Two-sided bounds for a Dirac particle in a Coulomb potential with a Gaussian well

In the continuum in three dimensions (ħ = c = 1, unit mass), the radial Dirac equations are G′ + κG/r = (1 + E − V)F and F′ − κF/r = (1 − E + V)G, with V = −0.8/r − 0.3e^(−0.5r²). The less singular solution is taken at r = 0. Bound the lowest level above −1 for κ = −1 (1s1/2), κ = −2 (2p3/2) and κ = 1 (2p1/2). Errors are relative to the binding energy 1 − E.

Bounds are rounded outwards (lower ones down, upper ones up). Errors come from the printed numbers.

Eliminating F shows that Q = ∫[(G′ + κG/r)²/(1 + E − V) + (1 − E + V)G²] dr vanishes on an eigenfunction. Its denominator is positive for E > −1, as V ≤ 0. Completing the square with any guess y(r) for −F/G gives Q ≥ ∫(1 + y²)(L − E)G² dr, where L = V + (1 − y² + y′ − 2κy/r)/(1 + y²). So E ≥ inf L. Since Q falls as E rises, any G with Q < 0 at a trial energy under 1 puts a level below it (Talman's minimax). Averages are taken in G². From a simple start, and with coefficients from convex optimization, each step adds the term that does best and can be rounded and proved in interval arithmetic, with near ties going to the shorter formula. A few of the others, picked by rank, are compared with it, using unrounded and uncertified optima. The tables give L at a few radii, the lower bound's error, and the time to round and prove it. Errors are measured from the middle of a validated node count's interval.

Take κ = −1 (1s1/2).
1. With y = 0.56, L = V + (0.6864 + 1.12/r)/1.3136 ≥ 0.359, tightest at r ≈ 0.59.
2. Adding r/(4 + r²) removes 71% of the error. That gain would be 93% as large with e^(−r) and 31% with e^(−0.2r). With y = 0.5 + 0.5r/(4 + r²), y′ + 2y/r = 1/r + 0.5(12 + r²)/(4 + r²)² and L ≥ 0.415, tightest at r ≈ 1.0.
3. Adding r/(1 + r²) removes 86% of the error. That gain would be 99% as large with r e^(−r) and 29% with 1/(0.05 + r). With y = 0.5 + 0.7r/(4 + r²) − 0.09r/(1 + r²), y′ + 2y/r = 1/r + 0.7(12 + r²)/(4 + r²)² − 0.09(3 + r²)/(1 + r²)² and L ≥ 0.4346, tightest at r ≈ 0.28 and 1.3.
4. Adding r/√(4 + r²) removes 50% of the error. That gain would be 98% as large with r e^(−0.2r) and 15% with e^(−5r). With y = 0.5 + 0.55r/(4 + r²) − 0.078r/(1 + r²) + 0.0553r/√(4 + r²), y′ + 2y/r = 1/r + 0.55(12 + r²)/(4 + r²)² − 0.078(3 + r²)/(1 + r²)² + 0.1106(6 + r²)/(4 + r²)^(3/2) and L ≥ 0.4362, tightest at r ≈ 0.34, 1.2 and 3.5.
A node count gives 0.437797 < E < 0.437798.
step | L(0.1) | L(0.41) | L(0.94) | L(1.8) | L(4) | error | time
1 | 0.750 | 0.375 | 0.386 | 0.492 | 0.536 | 14% | 20 ms
2 | 0.501 | 0.452 | 0.416 | 0.440 | 0.480 | 4.1% | 70 ms
3 | 0.4402 | 0.4360 | 0.4366 | 0.4387 | 0.4580 | 0.57% | 0.2 s
4 | 0.4434 | 0.4365 | 0.4372 | 0.4395 | 0.4374 | 0.28% | 0.3 s
G = r e^(−1.4r) has ⟨V⟩ ≈ −1.29642 and ⟨1.4²/(1.475 − V)⟩ ≈ 0.77024, whose sum is below −0.525, so E ≤ 0.475 (6.6%). G = r^0.62 e^(−1.05r) has ⟨V⟩ ≈ −1.5344702 and ⟨(0.38/r + 1.05)²/(1.43799 − V)⟩ ≈ 0.9724524, whose sum is below −0.56201, so E ≤ 0.43799 (0.034%). The Schrödinger equation gives about 0.5694, rest mass included, which these bounds exclude even without the node count.

Take κ = −2 (2p3/2).
1. With y = 0.263, L = V + (0.930831 + 1.052/r)/1.069169 ≥ 0.8706, tightest at r ≈ 1.0 and ∞.
2. Adding e^(−0.5r) removes 89% of the error. That gain would be 98% as large with r/√(25 + r²). With y = 0.222 + 0.185e^(−0.5r), y′ + 4y/r = 0.888/r + 0.0925(8/r − 1)e^(−0.5r) and L ≥ 0.9056, tightest at r ≈ 1.7 and 4.4.
3. Adding e^(−2r) removes 32% of the error. That gain would be 62% as large with r e^(−2r). With y = 0.2208 + 0.165e^(−0.5r) − 0.177e^(−2r), y′ + 4y/r = 0.8832/r + 0.0825(8/r − 1)e^(−0.5r) + 0.354(r − 2)e^(−2r)/r and L ≥ 0.907, tightest at r ≈ 1.6, 4.5 and ∞.
A node count gives 0.9099443 < E < 0.9099444.
step | L(1) | L(2.7) | L(4.8) | L(7.8) | L(10) | error | time
1 | 0.8726 | 0.9309 | 0.9089 | 0.8942 | 0.8890 | 44% | 20 ms
2 | 0.9691 | 0.9104 | 0.9058 | 0.9088 | 0.9095 | 4.8% | 0.1 s
3 | 0.9455 | 0.9123 | 0.9071 | 0.9096 | 0.9102 | 3.3% | 0.2 s
G = r² e^(−0.49r) has ⟨V⟩ ≈ −0.202511 and ⟨0.49²/(1.9115 − V)⟩ ≈ 0.113955, whose sum is below −0.0885, so E ≤ 0.9115 (1.7%). G = r^1.6 e^(−0.403r) has ⟨V⟩ ≈ −0.21000995 and ⟨(0.4/r + 0.403)²/(1.910032 − V)⟩ ≈ 0.12004100, whose sum is below −0.089968, so E ≤ 0.910032 (0.097%).

Take κ = 1 (2p1/2).
1. With y = 0.03 − 1.3e^(−r), y′ − 2y/r = −0.06/r + 1.3(2 + r)e^(−r)/r and L ≥ 0.814, tightest at r ≈ 0.68 and 3.3.
2. Adding r/(0.2 + r) removes 51% of the error. That gain would be 93% as large with r/(0.04 + r²). With y = −1 − e^(−r) + 1.052r/(0.2 + r), y′ − 2y/r = 2/r + (2/r + 1)e^(−r) − 5.26(1 + 10r)/(1 + 5r)² and L ≥ 0.833, tightest at r ≈ 0.87 and 3.3.
3. Adding r/√(0.04 + r²) removes 53% of the error. That gain would be 89% as large with e^(−10r). With y = −1.4 − 0.6e^(−r) + 2.58r/(0.2 + r) − 1.058r/√(0.04 + r²), y′ − 2y/r = 2.8/r + 0.6(2 + r)e^(−r)/r − 12.9(1 + 10r)/(1 + 5r)² + 5.29(1 + 50r²)/(1 + 25r²)^(3/2) and L ≥ 0.8425, tightest at r ≈ 1.1 and 3.4.
A node count gives 0.850938 < E < 0.850939.
step | L(0.2) | L(1) | L(2.3) | L(4.4) | L(8) | error | time
1 | 1.184 | 0.828 | 0.826 | 0.827 | 0.891 | 25% | 0.1 s
2 | 1.093 | 0.835 | 0.841 | 0.843 | 0.896 | 12% | 0.2 s
3 | 0.8530 | 0.8438 | 0.8486 | 0.8478 | 0.8860 | 5.7% | 0.4 s
G = r² e^(−0.87r) has ⟨V⟩ ≈ −0.38237 and ⟨(3/r − 0.87)²/(1.878 − V)⟩ ≈ 0.25969, whose sum is below −0.122, so E ≤ 0.878 (18%). G = r^0.92 e^(−0.501r) has ⟨V⟩ ≈ −0.4893021 and ⟨(1.92/r − 0.501)²/(1.85158 − V)⟩ ≈ 0.3408758, whose sum is below −0.14842, so E ≤ 0.85158 (0.43%).

Without the node counts, the best bounds above put E(−2) − E(−1) between 0.4690 and 0.4739, and E(1) − E(−2) between −0.068 and −0.055, which fixes the sign of this spin–orbit splitting.